Four electrons on a ring with two barriers

Four electrons (ħ = m = 1) move in the continuum on a ring of circumference 16, with −8 ≤ x ≤ 8, in the potential v(x) = χ[−1.5, −0.5] + 2χ[0.5, 1.5], where χ is 1 on its interval and 0 elsewhere. They have the softened Coulomb repulsion w(r) = 2/√(r² + 1) along the chord r = (16/π)|sin(πΔx/16)|. E is the lowest singlet without flux. What does a flux Φ of half a quantum do?

Bounds, including those on w and one-electron levels, are rounded outwards (lower ones down, upper ones up). Gaps come from the printed numbers.

The lowest one-electron levels are:
Φ | orbital | free wavenumber | energy to first order in v | certified at least
0 | 1 | 0 | 0 + 0.187 | 0.024
0 | 2, 3 | ±(1/8)π | 0.077 + 0.187 ± 0.136 | 0.097, 0.214
0 | 4, 5 | ±(1/4)π | 0.308 + 0.188 ± 0.056 | 0.387, 0.568
0 | 6, 7 | ±(3/8)π | 0.694 + 0.188 ± 0.110 | 0.833, 0.924
½ | 1, 2 | ±(1/16)π | 0.019 + 0.187 ± 0.174 | 0.024, 0.096
½ | 3, 4 | ±(3/16)π | 0.173 + 0.188 ± 0.087 | 0.218, 0.375
Dropping w gives E ≥ 2 × 0.024 + 2 × 0.097 = 0.242, and w ≥ w(16/π) ≥ 0.385 for each of six pairs raises that to 2.552.

A preliminary trial state gives E ≤ 4. Bazley's inequality w ≥ P[P(w + c)⁻¹P]⁻¹P − c holds for any projection P and shift c > 0. If P keeps the orbital products with energy under the cutoff 4 + 6c, all others stay at or above 4, and a finite matrix gives the bound. Projected singly, the pairs in the orbitals (1,1,2,2), even or odd under exchange, would trade means for harmonic means:
pair | number | ⟨w⟩ | 1/⟨1/(w + 0.2)⟩ − 0.2
(1,1) even | 1 | 0.932 | 0.750
(1,2) odd | 3 | 0.789 − 0.279 ≈ 0.510 | 0.480
(1,2) even | 1 | 0.789 + 0.279 ≈ 1.068 | 0.882
(2,2) even | 1 | 0.849 | 0.641
First order is about 0.242 + 0.932 + 3 × 0.510 + 1.068 + 0.849 ≈ 4.621. The cutoff 5.2 keeps 1427 singlets and gives 3.965. The best trial state's main configurations in the first eight orbitals have these uncertified weights.
orbitals | energy | in that matrix's lowest state | in the best trial state
(1,1,2,2) | 2 × 0.024 + 2 × 0.097 = 0.242 | 0.3782 | 0.3779
(1,2,2,3) | 0.024 + 2 × 0.097 + 0.214 = 0.432 | 0.1027 | 0.1025
(1,1,2,4) | 2 × 0.024 + 0.097 + 0.387 = 0.532 | 0.0674 | 0.0674
(1,2,3,4) | 0.024 + 0.097 + 0.214 + 0.387 = 0.722 | 0.0652 | 0.0652
(1,1,3,3) | 2 × 0.024 + 2 × 0.214 = 0.476 | 0.0560 | 0.0562
(1,2,2,5) | 0.024 + 2 × 0.097 + 0.568 = 0.786 | 0.0466 | 0.0465
(1,1,2,6) | 2 × 0.024 + 0.097 + 0.833 = 0.978 | 0.0336 | 0.0337
all others | – | 0.2503 | 0.2506

Rayleigh–Ritz gives upper bounds, and gaps are relative to w's effect, 3.72.
c | cutoff | states | lower | upper | gap | time
0.2 | 5.2 | 1427 | 3.96531 | 3.96552 | 0.0056% | 1.7 s
So 3.96531 ≤ E ≤ 3.96552. The trial state has ⟨Σw⟩ ≈ 3.37 and largest natural occupations 1.567, 1.499, 0.519, 0.346.

The same method encloses the other states.
state | bound without w | main orbitals and weight | lower | upper | minus E
lowest triplet at Φ = 0 | 0.359 | (1,1,2,3), 44% | 3.98150 | 3.98197 | [0.01598, 0.01666]
lowest quintet at Φ = 0 | 0.722 | (1,2,3,4), 83% | 4.05363 | 4.05378 | [0.08811, 0.08847]
lowest singlet at Φ = ½ | 0.240 | (1,1,2,2), 39% | 3.95626 | 3.95648 | [−0.00926, −0.00883]
lowest triplet at Φ = ½ | 0.362 | (1,1,2,3), 43% | 3.99120 | 3.99167 | [0.02568, 0.02636]
lowest quintet at Φ = ½ | 0.713 | (1,2,3,4), 83% | 4.04107 | 4.04124 | [0.07555, 0.07593]
The flux lowers the ground state by between 0.00883 and 0.00926. The ground state is a singlet at both fluxes.

Other repulsions give:
w | ground state at Φ = 0 | at Φ = ½ | shift
0.2/√(r² + 1) | singlet [0.66906, 0.66927] | singlet [0.66593, 0.66614] | [−0.00334, −0.00292]
0.5/√(r² + 1) | singlet [1.2724, 1.2738] | singlet [1.2681, 1.2693] | [−0.0057, −0.0031]
1/√(r² + 1) | singlet [2.2170, 2.2184] | singlet [2.2106, 2.2121] | [−0.0078, −0.0049]
3/√(r² + 1) | singlet [5.61407, 5.61423] | singlet [5.60364, 5.60381] | [−0.01059, −0.01026]